Temple's bound for H₆⁵⁺ as a piece of the simple cubic lattice

Nuclei 1–6, each of charge 1, are fixed at (0,0,0), (0,1,0), (1,0,0), (1,0,1), (1,1,1) and (2,1,1), in units of 3. An electron in ℝ³, at distances r₁, …, r₆ from them, has H = −½Δ − 1/r₁ − … − 1/r₆ in atomic units. We enclose its ground energy E from a trial function's mean ⟨H⟩ and variance σ².

Bounds are rounded outwards (lower ones down, upper ones up), and gaps come from the printed numbers. Each basis's ⟨H⟩ and Eckart's numerator are rounded up, and ρ and Eckart's denominator down.

The point group is C₁, and no two sites are equivalent. The distances, which the sums use unrounded, are
site | to 1 | to 2 | to 3 | to 4 | to 5 | to 6 | others' charge/distance, summed | ⟨H⟩ in its 1s orbital
1 | 0 | 3 | 3 | 4.24 | 5.20 | 7.35 | 1.23 | −1.72
2 | 3 | 0 | 4.24 | 5.20 | 4.24 | 6.71 | 1.15 | −1.64
3 | 3 | 4.24 | 0 | 3 | 4.24 | 5.20 | 1.33 | −1.82
4 | 4.24 | 5.20 | 3 | 0 | 3 | 4.24 | 1.33 | −1.82
5 | 5.20 | 4.24 | 4.24 | 3 | 0 | 3 | 1.33 | −1.82
6 | 7.35 | 6.71 | 5.20 | 4.24 | 3 | 0 | 1.05 | −1.54

If ρ is at most the next level, then ⟨(H−E)(H−ρ)⟩ ≥ 0, so E ≥ ⟨H⟩ − σ²/(ρ − ⟨H⟩) once ⟨H⟩ < ρ. Birman–Schwinger with N Sturmian shells on each of the 6 sites and a bounded tail certifies these floors under the first three levels:
N | lowest | second | third | time
2 | −3.57 | −3.57 | −3.56 | 60 ms
4 | −2.21 | −2.15 | −2.10 | 0.1 s
6 | −2.05 | −1.91 | −1.82 | 0.5 s
8 | −2.025 | −1.864 | −1.768 | 3.0 s
So take ρ = −1.87.

As a first trial function u, add up
4e^(−0.6r₁²);
2e^(−0.6r₂²);
e^(−0.08r₃²) + 9e^(−0.6r₃²);
e^(−0.08r₄²) + 10e^(−0.6r₄²);
e^(−0.08r₅²) + 8e^(−0.6r₅²);
2e^(−0.6r₆²).
With T = −½Δ and V = T − H, normalized u has ⟨T⟩ = 0.3787, ⟨V⟩ = 2.2796, ‖Tu‖² = 0.4928, 2⟨Tu,Vu⟩ = 2.3655 and ⟨V²⟩ = 5.8750. So ⟨H⟩ is in [−1.9009, −1.9008] and σ² = ‖Hu‖² − ⟨H⟩² ≈ 0.4928 − 2.3655 + 5.8750 − 3.6134, from unrounded integrals, is at most 0.389, which gives E ≥ −1.9009 − 0.389/0.0308 ≥ −14.6.

Now give each site Gaussians with exponents 0.015×2.5ʲ, j = 0–31 for s, 1–10 for p, 1–6 for d and 2–4 for f; the interval integrals take 43 s. Temple uses the Ritz vector, and Lehmann's bound is Temple's maximized over the basis, which grows in j or in angular momentum, whichever gives the smaller σ². The split is the percentage of σ² within 0.15 of a site, from 0.15 to 1.5, and beyond 1.5 (uncertified).
basis | size | ⟨H⟩ | σ² ≤ | split | Temple | Lehmann | its gap/(−E)
s, j≤3 | 24 | −1.901 | 0.279 | 32/50/18 | −10.91 | −10.58 | 432%
sp, j≤3 | 78 | −1.953 | 0.211 | 38/53/9 | −4.50 | −4.32 | 118%
sp, j≤6 | 150 | −2.005 | 0.179 | 85/13/2 | −3.34 | −3.08 | 53%
sp, j≤10 | 246 | −2.007 | 0.0417 | 89/3/8 | −2.32 | −2.29 | 14%
sp, j≤15 | 276 | −2.0078 | 0.00823 | 47/15/38 | −2.068 | −2.065 | 2.8%
spd, j≤15 | 456 | −2.0102 | 0.00413 | 94/2/4 | −2.040 | −2.039 | 1.4%
spd, j≤20 | 486 | −2.01021 | 0.000645 | 61/10/29 | −2.0149 | −2.0147 | 0.22%
spd, j≤25 | 516 | −2.01021 | 0.000292 | 14/23/63 | −2.0123 | −2.0122 | 0.099%
spdf, j≤25 | 642 | −2.010290 | 6.46×10⁻⁵ | 65/14/21 | −2.01076 | −2.01072 | 0.021%
spdf, j≤31 | 678 | −2.010290 | 2.71×10⁻⁵ | 15/35/50 | −2.01049 | −2.01046 | 0.0085%
In the last row Temple's bound is 2.71×10⁻⁵/0.140 ≈ 0.00019 under ⟨H⟩, and beats the Sturmian floor −2.025.

Raising the top exponent from 13970 to 1.4×10⁶ divides σ² by 6.4 and lifts Temple's bound by 0.025, while the unrounded ⟨H⟩ moves by 1×10⁻⁸. A missing cusp costs variance in proportion to (charge × ψ)² at the site. The best ψ has |ψ| = 0.14 at {1}, |ψ| = 0.076 at {2}, |ψ| = 0.28 at {3}, |ψ| = 0.30 at {4}, |ψ| = 0.24 at {5} and |ψ| = 0.051 at {6}, which, counting every site, predicts shares of 8%, 2%, 31%, 35%, 23% and 1%; within 0.15 of the sites, the row spd, j≤15 has 8%, 2%, 31%, 36%, 22% and 1% (rounded to total 100%).

Leaving out some of the 678 functions moves the two unrounded bounds as follows:
left out | ⟨H⟩ rises by | Lehmann falls by
j>10 | 9.7×10⁻⁶ | 0.24
exponents up to 0.0375 | 1.9×10⁻⁷ | 3.5×10⁻⁶
p | 0.0020 | 0.046
d | 0.0017 | 0.020
f | 7.9×10⁻⁵ | 0.0014
those on {1} | 0.0035 | 0.0080
those on {2} | 0.0012 | 0.0053
those on {3} | 0.014 | 0.039
those on {4} | 0.016 | 0.085
those on {5} | 0.0096 | 0.016
those on {6} | 0.00053 | 0.0034

The second level's floor from N = 4, −2.15, is under E itself and can't serve as ρ. With ρ = −1.91 from N = 6, Temple's last gap would be 0.00027 in place of 0.00019. Lehmann's method with two levels under ρ = −1.77 gives E ≥ −2.01039. Its floor for the second level, with the second Ritz value, puts that level in [−1.84071, −1.84037], which is [0.16958, 0.17002] above E. By Eckart's inequality, at most (⟨H⟩ − E)/(ρ − E) ≤ 0.00010/0.140 ≤ 0.00072 of the last Ritz vector's squared norm lies outside the true state. Altogether −2.01039 ≤ E ≤ −2.01029.